Exactly solvable pieces for the SU(3) Heisenberg model on the triangle-decorated dice lattice, J = (1, 2/3, 1/2)

SU(3) spins, each with three colours, sit on the infinite dice lattice with an extra site joined to both ends of every bond. Its 2D cell has nine sites (A, B1, B2, C1 to C6), and B1(1,0) is B1 shifted by (1,0) cells. Each cell's 18 bonds form three symmetry classes:
class 1, J₁ = 1: A–B1, A–B1(1,0), A–B1(0,1), A–B2, A–B2(−1,0), A–B2(0,−1) (original bonds, making a connected net)
class 2, J₂ = 2/3: B1–C1, B1–C3(0,−1), B1–C4, B2–C2, B2–C5, B2–C6(0,1) (making three-arm stars)
class 3, J₃ = 1/2: A–C1(1,0), A–C2, A–C3, A–C4, A–C5(−1,0), A–C6 (making six-arm stars)
H = Σ J Pᵢⱼ counts each bond once, and Pᵢⱼ swaps two sites' colours. Bound the ground-state energy per site, e.

Decimal bounds are rounded outwards (lower ones down, upper ones up). Gaps and percentages come from the printed numbers.

Let pₖ be the mean of ⟨P⟩ over class k. The classes have 2/3, 2/3 and 2/3 bonds per site, so e = (2/3)p₁ + (4/9)p₂ + (1/3)p₃. An operator inequality on a small piece, averaged over its symmetry copies, constrains p₁, p₂ and p₃ in any state. Minimizing e under such constraints gives a lower bound. A piece's sites are numbered as listed. The sum C of all swaps within a set equals Σ (column − row) over the boxes of its Young diagram, which has at most three rows, and subsets' diagrams combine by the Littlewood–Richardson rule. Diagrams are given by row lengths, in the order of the C terms.

Single bonds allow −1 ≤ p₁, p₂, p₃ ≤ 1, so e ≥ −13/9, with the optimum p = (−1, −1, −1).

Stars.
(a) On the six-arm star {A, C2, C3, C4, C6, C1(1,0), C5(−1,0)}, P₁₂+P₁₃+P₁₄+P₁₅+P₁₆+P₁₇ = C(1…7) − C(2…7) has minimum −2, at [3,3,1] [3,3] (C = 1, 3), [4,2,1] [4,2] (C = 3, 5) and [5,1,1] [5,1] (C = 7, 9), and next −1. Its six bonds of class 3 give 6p₃ ≥ −2, which the last optimum's −6 violates.
(b) The six-arm star {B1, A, C1, C4, A(−1,0), A(0,−1), C3(0,−1)} has the levels of (a). Its bonds 1–2, 1–5, 1–6 (class 1) and 1–3, 1–4, 1–7 (class 2) give 3p₁ + 3p₂ ≥ −2, which the last optimum's −6 violates.
(c) On the twelve-arm star {A, B1, B2, C2, C3, C4, C6, B1(1,0), B1(0,1), B2(−1,0), B2(0,−1), C1(1,0), C5(−1,0)}, P₁₂+P₁₃+P₁₄+P₁₅+P₁₆+P₁₇+P₁₈+P₁₉+P₁,₁₀+P₁,₁₁+P₁,₁₂+P₁,₁₃ = C(1…13) − C(2…13) has minimum −2, at [6,6,1] [6,6] (C = 22, 24), [7,5,1] [7,5] (C = 24, 26), [8,4,1] [8,4] (C = 28, 30) and others, and next −1. Its six class-1 and six class-3 bonds give 6p₁ + 6p₃ ≥ −2, which the last optimum's −12 violates.
By (a), (b) and (c), e = (1/54)(6p₃) + (4/27)(3p₁ + 3p₂) + (1/27)(6p₁ + 6p₃) ≥ −1/27 − 8/27 − 2/27 = −11/27, now at p = (0, −2/3, −1/3).

Simplices gain nothing, as p = (0, −2/3, −1/3) still satisfies the one inequality kept for these pieces: p₁ + p₂ + p₃ ≥ −3, from equal weights on the triangle {A, B1, C4}.

Complete multipartite pieces.
(d) On the square {A, A(1,0), B2, B1(1,0)} (opposite corners first), P₁₃+P₁₄+P₂₃+P₂₄ = C(1…4) − C(3,4) − C(1,2) has minimum −2, at [2,1,1] [2] [1,1] (C = −2, 1, −1) and [2,2] [2] [2] (C = 0, 1, 1), up to swapping like groups of sites, and next 0, for example at [2,1,1] [1,1] [1,1] (C = −2, −1, −1). Its four bonds of class 1 give 4p₁ ≥ −2, which the last optimum's 0 satisfies.
They gain nothing, as p = (0, −2/3, −1/3) still satisfies the one inequality kept for these pieces.

Pieces with weighted inner bonds gain nothing, as p = (0, −2/3, −1/3) still satisfies all 16 inequalities kept for these pieces, which aren't listed here.

Trial states give upper bounds.
A group of n sites, antisymmetrized in n colours, has P = −1 inside. Between groups of n and m sites with s colours in common, ⟨P⟩ = s/(nm).
Colour {A, B2, C2} with 1,2,3, {B1, C1, C4} with 1,2,3, {C3} with 1, {C5} with 1 and {C6} with 1, and repeat in every cell. Then p₁ = (−1 + 5 × 1/3)/6 = 1/9, p₂ = (3 × (−1) + 3 × 1/3)/6 = −1/3 and p₃ = (−1 + 5 × 1/3)/6 = 1/9, so e ≤ −1/27 < −0.0370.
Random colours have e = 13/27, and the trial state gains 14/27 on that.

Each row keeps the pieces above it, except in the last column. Gaps run from the exact fractions above to the −1/27 of the trial state, relative to that gain.
pieces added | inequalities kept for these pieces (the strongest for each left side) | e ≥ | gap | e ≥ from these and single bonds
single bonds | 6 | −1.4445 | 271% | −1.4445
stars | 14 | −0.4075 | 71% | −0.4075
simplices | 1 | −0.4075 | 71% | −1.4445
complete multipartite pieces | 1 | −0.4075 | 71% | −1.1112
pieces with weighted inner bonds | 16 | −0.4075 | 71% | −1.4445
The last column also rests on:
  for complete multipartite pieces, e = (4/9)p₂ + (1/3)p₃ + (1/6)(4p₁) ≥ −4/9 − 1/3 − 1/3 = −10/9
Of the inequalities kept in all rows together, 27 aren't printed above, as no bound in the table needs them.

So −0.4075 ≤ e ≤ −0.0370. The trial state leaves slack 8/3 in (a), 4/3 in (b) and 10/3 in (c). Multiplied by 1/54, 4/27 and 1/27, that is 13%, 53% and 33% of the gap of 10/27 (99% in all, owing to rounding). With e ≤ −1/27, single bonds and the lettered inequalities force −0.500 ≤ p₁ ≤ 0.778; p₂ ≤ 0.542; p₃ ≥ −0.334.

Varying J₂ alone also uses:
  p₁ + 3p₂ ≥ −2, from equal weights on the four-arm star {B1, A, C1, C4, C3(0,−1)}
  6p₁ ≥ −2, from equal weights on the six-arm star {A, B1, B2, B1(1,0), B1(0,1), B2(−1,0), B2(0,−1)}
The bound is then a broken line:
J₂ | optimal p | e ≥
0 to 1/2 | (−1/3, −1/3, 0) | −2/9 − (2/9)J₂
1/2 to 2 | (0, −2/3, −1/3) | −1/9 − (4/9)J₂